A sum of squares for the XY model on a triangle with three tails

Each site has a spin ½ with Pauli matrices X, Y, Z, and a string is a product of these. Enclose the lowest eigenvalue E₀ of
  H = −2X₁X₂ − 2X₁X₃ − 2X₁X₄ − 2X₂X₃ − 2X₂X₅ − 4X₃X₆ − 3Y₁Y₂ − Y₁Y₃ − Y₁Y₄ − Y₂Y₃ − Y₂Y₅ − 2Y₃Y₆

Bounds are rounded outwards (lower ones down, upper ones up). Unless stated otherwise, percentages come from the rounded numbers as printed.

Giving each term its own lowest eigenvalue, E₀ ≥ −23. The aim is to write the energy as a constant plus squares A†A, whose means cannot be negative. H is unchanged by the site permutation (1 2)(4 5). Average the ground state over the group that this generates, and write ≃ between operators that then have equal means. Then H ≃ −2X₁X₂ − 4X₁X₃ − 4X₁X₄ − 4X₃X₆ − 3Y₁Y₂ − 2Y₁Y₃ − 2Y₁Y₄ − 2Y₃Y₆. In A†A, two strings with real coefficients leave a cross term only if they commute, and a relative factor i reverses that. Take
  A₁ = 3 − 5Y₁Y₂ + Y₂Y₃ − 4iZ₁Y₂X₄
    A₁†A₁ = 51 − 30Y₁Y₂ + 6Y₂Y₃ − 10Y₁Y₃ − 40X₁X₄ ≃ 51 − 30Y₁Y₂ − 4Y₁Y₃ − 40X₁X₄
  A₂ = Y₂Y₅ + 2iZ₁X₂Y₄ − 2iZ₁X₃Y₄
    A₂†A₂ = 9 + 4Z₁Z₂Y₄Y₅ − 8X₂X₃ ≃ 9 + 4Z₁Z₂Y₄Y₅ − 8X₁X₃
  A₃ = 6 − 5X₃X₆ − 2Y₁Y₃
    A₃² = 65 − 60X₃X₆ − 24Y₁Y₃
  A₄ = 10 − 3X₁X₂ − 7X₁X₃ − 2Y₂Y₅ + 2iZ₁X₂Y₄ + 4iX₁Z₃Y₆
    A₄†A₄ = 182 − 60X₁X₂ − 140X₁X₃ − 40Y₂Y₅ + 42X₂X₃ − 12Y₁Y₄ + 28X₁Y₂X₃Y₅ − 28Y₁X₂X₃Y₄ − 56Y₃Y₆ − 8Z₁Z₂Y₄Y₅ ≃ 182 − 60X₁X₂ − 98X₁X₃ − 52Y₁Y₄ − 56Y₃Y₆ − 8Z₁Z₂Y₄Y₅
Let W = 3A₁†A₁ + 2A₂†A₂ + 2A₃² + A₄†A₄, and compare it with the energy term by term:
operator | coefficient in W | in 30H
X₁X₂ | −60 | −60
X₁X₃ | 2·(−8) − 98 = −114 | −120
X₁X₄ | 3·(−40) = −120 | −120
X₃X₆ | 2·(−60) = −120 | −120
Y₁Y₂ | 3·(−30) = −90 | −90
Y₁Y₃ | 3·(−4) + 2·(−24) = −60 | −60
Y₁Y₄ | −52 | −60
Y₃Y₆ | −56 | −60
Z₁Z₂Y₄Y₅ | 2·4 − 8 = 0 | 0
1 | 3·51 + 2·9 + 2·65 + 182 = 483 | 0
So 30H ≃ W − 483 − 6X₁X₃ − 8Y₁Y₄ − 4Y₃Y₆. As ⟨W⟩ ≥ 0 and no string's mean exceeds 1 in size, E₀ ≥ (−483 − 6 − 8 − 4)/30 = −167/10 = −16.7.

For an upper bound, take these blocks side by side (unnormalized, with Z = 1 on ↑):
  3|↑↑↑⟩ + 5|↑↑↓⟩ + 6|↑↓↑⟩ + 5|↑↓↓⟩ + 5|↓↑↑⟩ + 6|↓↑↓⟩ + 5|↓↓↑⟩ + 3|↓↓↓⟩ on sites 1, 2 and 5, with ⟨X₁⟩ = ⟨X₁X₂⟩ = ⟨X₂X₅⟩ = 18/19, ⟨Y₁⟩ = ⟨Y₂⟩ = 0, ⟨X₂⟩ = 86/95, ⟨Y₁Y₂⟩ = ⟨Y₂Y₅⟩ = 6/19
  3|↑↑⟩ + 5|↑↓⟩ + 5|↓↑⟩ + 3|↓↓⟩ on sites 3 and 6, with ⟨X₃⟩ = 15/17, ⟨Y₃⟩ = 0, ⟨X₃X₆⟩ = 1, ⟨Y₃Y₆⟩ = 8/17
  |↑⟩ + |↓⟩ on site 4, with ⟨X₄⟩ = 1, ⟨Y₄⟩ = 0
A term's mean is the product of its parts' means in the blocks. This gives ⟨H⟩ = −2·(18/19) − 2·(18/19)·(15/17) − 2·(18/19) − 2·(86/95)·(15/17) − 2·(18/19) − 4 − 3·(6/19) − 6/19 − 2·(8/17) = −288/19 ≤ −15.1578.

Hence −16.7 ≤ E₀ ≤ −15.1578, a gap of 10% of the trial energy's depth below the spectrum's mean (at 0). Numerically (uncertified) E₀ ≈ −15.7513, so the lower bound has 62% of the slack. Of the unrounded lower bound's slack in the ground state, in shares rounded to add up, the squares in turn hold 21%, 11%, 14%, 27%, and the leftover terms 27%.